Temple and Schur bounds for Ni₂Cu₂ as a centred triangle

Sites 1, 3 are Ni²⁺ (s = 1); sites 2, 4 are Cu²⁺ (s = 1/2). H = Σ J Sᵢ·Sⱼ over 6 bonds (model values, cm⁻¹):
J = 60 on 2–3, 3–4
J = 40 on 1–2, 1–4
J = 10 on 1–3, 2–4
Bound E(S), the lowest energy of total spin S, and find the ground state's spin.

Bounds are rounded outwards (lower ones down, upper ones up), and the squared elements w and the terms of Schur's sum are rounded up. Errors and differences come from the printed numbers.

With S(…) summing spins, H is H₀ = 10 S₁·S₃ + 10 S₂·S₄ + 40 S(1,3)·S(2,4) plus V = 20 S₂·S₃ + 20 S₃·S₄. If S(1,3) and S(2,4) have spins a and b, H₀ has Kambe's levels ε = −15 a(a+1) − 15 b(b+1) + 20 S(S+1) − 27.5. Piece by piece,
  20 S₃·S(2,4) ≥ −20×1×(1 + 1) = −40
So V ≥ −40.

By Weyl, a sector's nth level is at least its nth ε − 40; ρ is this bound for n = 2. Its first Kambe state has ⟨H⟩ = η ≥ E, where each bond of V adds J × projection factors × the dot product of the groups it joins. V's squared elements w to other states follow from 6j symbols, and only nonzero ones are listed. Temple gives E ≥ η − Σw/(ρ − η) if η < ρ. The Schur complement gives E ≥ L if L < ρ and Σ w/(ε − 40 − L) ≤ η − L.

S = 1, 4 multiplets: (a, b) = (2, 1) at ε = −107.5, (1, 1) at −47.5, (0, 1) at −17.5, (1, 0) at −17.5.
  η = −107.5 + 20×(1/2)×(1/2)×(−3) + 20×(1/2)×(1/2)×(−3) = −137.5, and ρ = −87.5.
  To (1, 1) at −47.5: w = (20 + 20)²×5/48 < 166.7
  Temple: E ≥ −137.5 − 166.7/50 ≥ −140.84.
  Schur: L = −140.64 works, as 166.7/53.14 ≤ 3.137 ≤ 3.14.

S = 0, 2 multiplets: (a, b) = (1, 1) at ε = −87.5, (0, 0) at −27.5.
  η = −87.5 + 20×(1/2)×(1/2)×(−2) + 20×(1/2)×(1/2)×(−2) = −107.5, and ρ = −67.5.
  Every w vanishes, so E = η.

Diagonalization certifies −139.643 ≤ E(1) ≤ −139.642. Errors from that upper end, relative to η − E ≈ −137.5 + 139.642 = 2.142, with Schur and Ritz keeping the lowest Kambe states exactly:
  Weyl: ≥ −147.5 (367%)
  Temple: ≥ −140.84 (56%)
  1 state: ≥ −140.64 (47%), ≤ −137.5 (100%)
  2 states: ≥ −139.702 (2.8%), ≤ −139.53 (5.2%)
Second-order perturbation theory, −137.5 − 166.7/60 ≈ −140.28, is too low by 30% of η − E.

For other spins Weyl gives E(2) ≥ −67.5 from (2, 1), E(3) ≥ 52.5 from (2, 1). So S = 1 is lowest, by between −107.5 + 139.642 = 32.142 and −107.5 + 139.643 = 32.143 cm⁻¹.